Proving the ground-state spin of a seven-site cluster with 12 bonds as a hopping varies

The seven sites have one orbital each, and the 12 bonds are 1–2–…–7, 1–3, 1–4, 1–6, 2–4, 2–6 and 3–6. The Hamiltonian is H = −t Σ hᵢⱼ + U Σ nᵢ↑nᵢ↓, where hᵢⱼ = Σσ (c†ᵢσ cⱼσ + h.c.) hops along a bond. Here t = 1 and U = 6, so energies are in units of t.

Let H(λ) be this Hamiltonian with the hopping on 1–6, 2–6 and 3–6 multiplied by λ. E(S) is the finite model's lowest energy with six electrons and total spin S. Which spin is lowest at each point of 0.6 ≤ λ ≤ 1.2?

Lower bounds are rounded down, intervals where the spin is proved are rounded inwards, and those that contain a crossing outwards. Percentages come from the printed intervals.

Values on a grid prove nothing in between, but each E is a minimum of functions linear in λ, and so is concave. It therefore lies above the chord through any two lower bounds, between their points, and below the straight line ⟨H(λ)⟩ of any one trial state, whose slope is that state's hopping energy on the scaled bonds per unit λ. The lower bounds below come from verified Cholesky factorizations (the numbers of multiplets are 490 for S = 0 and 588 for S = 1; 0.8 s in all), and the lines from the lowest state at each point, rounded upwards.

λ | E(0) ≥ | line above E(0) | E(1) ≥ | line above E(1) | other spins ≥
0.6 | −4.8716 | −4.6 − 0.4525λ | −4.6909 | −4.2419 − 0.7481λ | −4.1094
0.9 | −5.0429 | −4.4237 − 0.6879λ | −5.0030 | −3.8064 − 1.3294λ | −4.5376
0.96 | −5.0856 | −4.3809 − 0.7338λ | −5.0861 | −3.7017 − 1.4419λ | −4.6423
1 | −5.1189 | −3.5888 − 1.53λ | −5.1453 | −3.6293 − 1.5158λ | −4.7154
1.2 | −5.4571 | −3.2468 − 1.8418λ | −5.4842 | −3.2436 − 1.867λ | −5.1157

The lines above E(0) from λ = 0.6 and 0.9 meet at λ ≈ 0.7489, at a height of −4.9389. The nearest rival chord, under E(1), is at −4.8458 there and clears both ends too, so S = 0 on that whole interval. Between λ = 0.9 and 0.96, the chord under E(1) minus the line −4.4237 − 0.6879λ above E(0) goes from 0.03981 to −0.002016, which gives S = 0 from 0.9 up to 0.957. Between λ = 1 and 0.96, the chord under E(0) minus the line −3.6293 − 1.5158λ above E(1) goes from 0.0262 to −0.001132, which gives S = 1 from 1 down to 0.962. The points were chosen one at a time, each near the middle of a long stretch that was still open. Using every interval's chords and the lines from its two ends, they decide this much:

point added | proved | share of the range left open
0.6 and 1.2 | S = 0 on (0.6, 0.807); S = 1 on (1.17, 1.2) | 61%
1 | S = 0 on (0.6, 0.864); S = 1 on (0.971, 1.2) | 18%
0.9 | S = 0 on (0.6, 0.954); S = 1 on (0.966, 1.2) | 2.0%
0.96 | S = 0 on (0.6, 0.9588); S = 1 on (0.9596, 1.2) | 0.13%

The singlet and the triplet cross somewhere in 0.9588 ≤ λ ≤ 0.9596. At λ = 0.96 their lines' slopes are −0.7338 and −1.4419, so raising λ favours the triplet.